Is there a gap in a four-state chain with the moves 01 ↔ 03, 10 ↔ 12 ↔ 21 and 20 ↔ 30?

Each site of an infinite chain has the states |0⟩, |1⟩, |2⟩, |3⟩, and H = Σhᵢ, where hᵢ acts on 2 consecutive sites as P₁ + P₂ + P₃, with orthogonal projectors on
P₁: |01⟩ − 3|03⟩
P₂: 2|10⟩ − 3|12⟩ − |21⟩
P₃: |20⟩ − 2|30⟩
Bound Δ, the infimum of the positive spectrum over all finite defects and domain walls between zero-energy states.

All bounds are rounded outwards (lower ones down, upper ones up). The percentage width comes from the printed bounds, as does the percentage after “at least”, which is rounded down.

Up to period 3, the repeating patterns on which no term acts are 0, 1, 2, 3, 13, 23, 113, 133, 223 and 233.

Upper bounds. H maps a finite defect in such patterns only to other shapes and positions of it, and any positive level among these is at least Δ (z is the Bloch phase per step, tried at ±1). A search of hundreds of defects for low levels gave these examples:
- …000 111… and …000 3 111… form a closed class, which stays in place. On it 10H = [[1,−3], [−3,9]]. Here there is 1 zero mode, and the next level is 1.
- …111 000… reaches more than 1000 shapes. Keeping 3, 10, 40, 200, 1000 of them, always adding the narrowest neighbour (widths up to 1, 3, 4, 5, 6), and minimizing ⟨H²⟩/⟨H⟩, which ignores zero modes, gives Δ ≤ 0.642, 0.104, 0.0870, 0.0867, 0.0866, the last at z = 1.

On 3 sites, h₁+h₂ splits the strings on which it acts into connected classes. Those with the lowest nonzero levels are:
001 003 (and 6 more with this spectrum): [[1,−3], [−3,9]]/10, eigenvalues 0, 1
010 012 020 021 030 032: [[27,−30,0,−10,−21,0], [−30,52,0,15,0,−21], [0,0,14,0,−28,0], [−10,15,0,5,0,0], [−21,0,−28,0,119,0], [0,−21,0,0,0,63]]/70, characteristic polynomial x²(3500x⁴ − 14000x³ + 18155x² − 8310x + 817), eigenvalues 0 (×2), 0.133, 0.752, 1.25, 1.87
100 102 120 122 130 210 212 221: [[20,0,−30,0,0,−10,0,0], [0,20,0,−30,0,0,−10,0], [−30,0,59,0,−28,15,0,0], [0,−30,0,45,0,0,15,0], [0,0,−28,0,56,0,0,0], [−10,0,15,0,0,25,−30,−10], [0,−10,0,15,0,−30,50,15], [0,0,0,0,0,−10,15,5]]/70, characteristic polynomial x⁴(13720x⁴ − 54880x³ + 79646x² − 49532x + 11127), eigenvalues 0 (×4), 0.603, 0.806, 1.19, 1.40
101 103 110 112 121 123 211 213: [[27,−21,0,0,−30,0,−10,0], [−21,83,0,0,0,−30,0,−10], [0,0,20,−30,−10,0,0,0], [0,0,−30,45,15,0,0,0], [−30,0,−10,15,50,0,15,0], [0,−30,0,0,0,45,0,15], [−10,0,0,0,15,0,5,0], [0,−10,0,0,0,15,0,5]]/70, characteristic polynomial x⁴(6860x⁴ − 27440x³ + 38885x² − 22890x + 4666), eigenvalues 0 (×4), 0.460, 0.799, 1.20, 1.54

Lower bounds. Let εₘ be the least nonzero level of m consecutive terms with open ends. Terms more than 1 apart commute, so their products are ≥ 0, and ‖h‖ ≤ 1. Squaring the block and adding its translates, as Knabe did, then gives Δ ≥ (mεₘ − 1)/(m − 1), which no length below makes positive. More flexibly, a semidefinite program makes Σᵢⱼhᵢhⱼ/(m − |i − j|) − γΣhᵢ/m + Y⊗1 − 1⊗Y ≥ 0 on the block, where Y acts on the excited states of m − 1 terms, within each class of strings that they connect. Over all translates Y cancels and only distant products are missing, so H² ≥ γH and Δ ≥ γ.
m | largest matrix | εₘ ≥ | in the class of | unknowns in Y | γ | seconds
2 | 8 | 0.1332 | 010 | 3 | fails (≈ −0.12) | 0.02
3 | 50 | 0.0965 | 1000 | 44 | 0.0559 | 0.1
4 | 238 | 0.0917 | 10000 | 867 | 0.0786 | 2

What mattered at m = 4. Each version of that inequality is limited by a worst block state (uncertified), whose products at distance 0, 1, … add up to about the best γ, in units of its energy. With Y = 0 it has 6, 40, 43, 11% of its energy on successive terms, whereas Y forces equal shares.
version | % of its energy in the leading parts of h | products by distance | γ
Y = 0 | P₁: 52, P₃: 37, P₂: 11 | 1.000, −1.254, 0.075, 0.0001 | none
no products beyond distance 1 | P₁: 49, P₃: 33, P₂: 18 | 1.000, −1.035 | none
full | P₁: 51, P₃: 34, P₂: 15 | 1.0000, −0.9775, 0.0551, 0.0010 | 0.0786

So 0.0786 ≤ Δ ≤ 0.0866, a width of 9.2% of the upper bound. The level ε₄ exceeds Δ by at least 5.8%.